The dipole polarizability of a harmonic well with a repulsive 1/r² core, in two dimensions

One particle moves in the 2D continuum with H = −½∇² + V and V = 1/(8r²) + r²/2. The positive function ψ = r^(1/2) exp(−r²/2) solves Hψ = Eψ with E = 3/2, and so is the ground state. For W = r cos φ, bound α = 2⟨Wψ|(H − E)⁻¹|Wψ⟩/⟨ψ|ψ⟩ from both sides, using only averages in ψ. Bounds are rounded outwards. Widths are taken from the printed bounds; other table entries, intermediate steps and diagnostics use unrounded values.

As an exception, percentages come from the printed numbers.

The density ψ² has ⟨r²⟩ = 3/2 and ⟨r⁴⟩ = 15/4. With u = rψ′/ψ, ⟨u²⟩ = 5/2, ⟨u²r²⟩ = 39/4 and ⟨u²r⁴⟩ = 375/8, and by parts ⟨2urᵏ⟩ = −(k + 2)⟨rᵏ⟩. The angular factor Y = cos φ has mean square 1/2, and −r²∇²Y = Y.

For a trial response Fψ, the energy above E is ½⟨|∇F|²⟩, so Hylleraas's principle reads α ≥ ⟨4FW − |∇F|²⟩. With F = f(r)Y this is (1/2)⟨4fr − f′² − f²/r²⟩. The best multiple of r gives Kirkwood's α ≥ (1/2)×3²/2 = 9/4 = 2.25. Adding r³ gives the matrix [2, 6; 6, 75/2] and source v = (3, 15/2), so f = 45r/26 − r³/13 and α ≥ (1/2)×(60/13) = 30/13 ≈ 2.3076.

From above, take any flow J that carries the induced charge, −∇·(ψ²J) = 2ψ²W. Then ⟨4FW − |∇F|²⟩ = ⟨|J|² − |J − ∇F|²⟩, so α ≤ ⟨|J|²⟩ (Thomson's principle), with no need for a gap. For J = aY r̂ + br∇Y, any a(r) fixes b = 2r² + ra′ + (1 + 2u)a, and α ≤ (1/2)⟨a² + b²⟩. A purely angular flow gives α ≤ 2⟨r⁴⟩ = 15/2 = 7.5. For a = c, the bound is (1/2)[15 − 2×9c + Bc²], with B = 4×(5/2) − 2 = 8. At c = 9/8 it is α ≤ 39/16 ≈ 2.438. Two terms have B = [8, 21; 21, 90] and the source 3v, so a = 75/62 − r²/31 and α ≤ 75/31 ≈ 2.4194.

With n terms on each side (powers 1, 3, 5, 7, … in f, and one lower in a):
n | ms | α ≥ | α ≤ | width/α
1 | 0.6 | 2.25 | 2.44 | 8.0%
2 | 2 | 2.30 | 2.42 | 5.0%
3 | 5 | 2.332 | 2.411 | 3.3%
4 | 8 | 2.346 | 2.407 | 2.6%
6 | 17 | 2.360 | 2.401 | 1.7%
8 | 29 | 2.368 | 2.399 | 1.3%
12 | 82 | 2.375 | 2.396 | 0.88%

Before rounding, the width is exactly ⟨|J − ∇F|²⟩. Kirkwood's value, 9/4, is 5.7% too low. Read backwards with the last row, Unsöld's α ≤ 2⟨W²⟩/Δ limits the gap Δ from E to this channel's spectrum to at most 0.6316.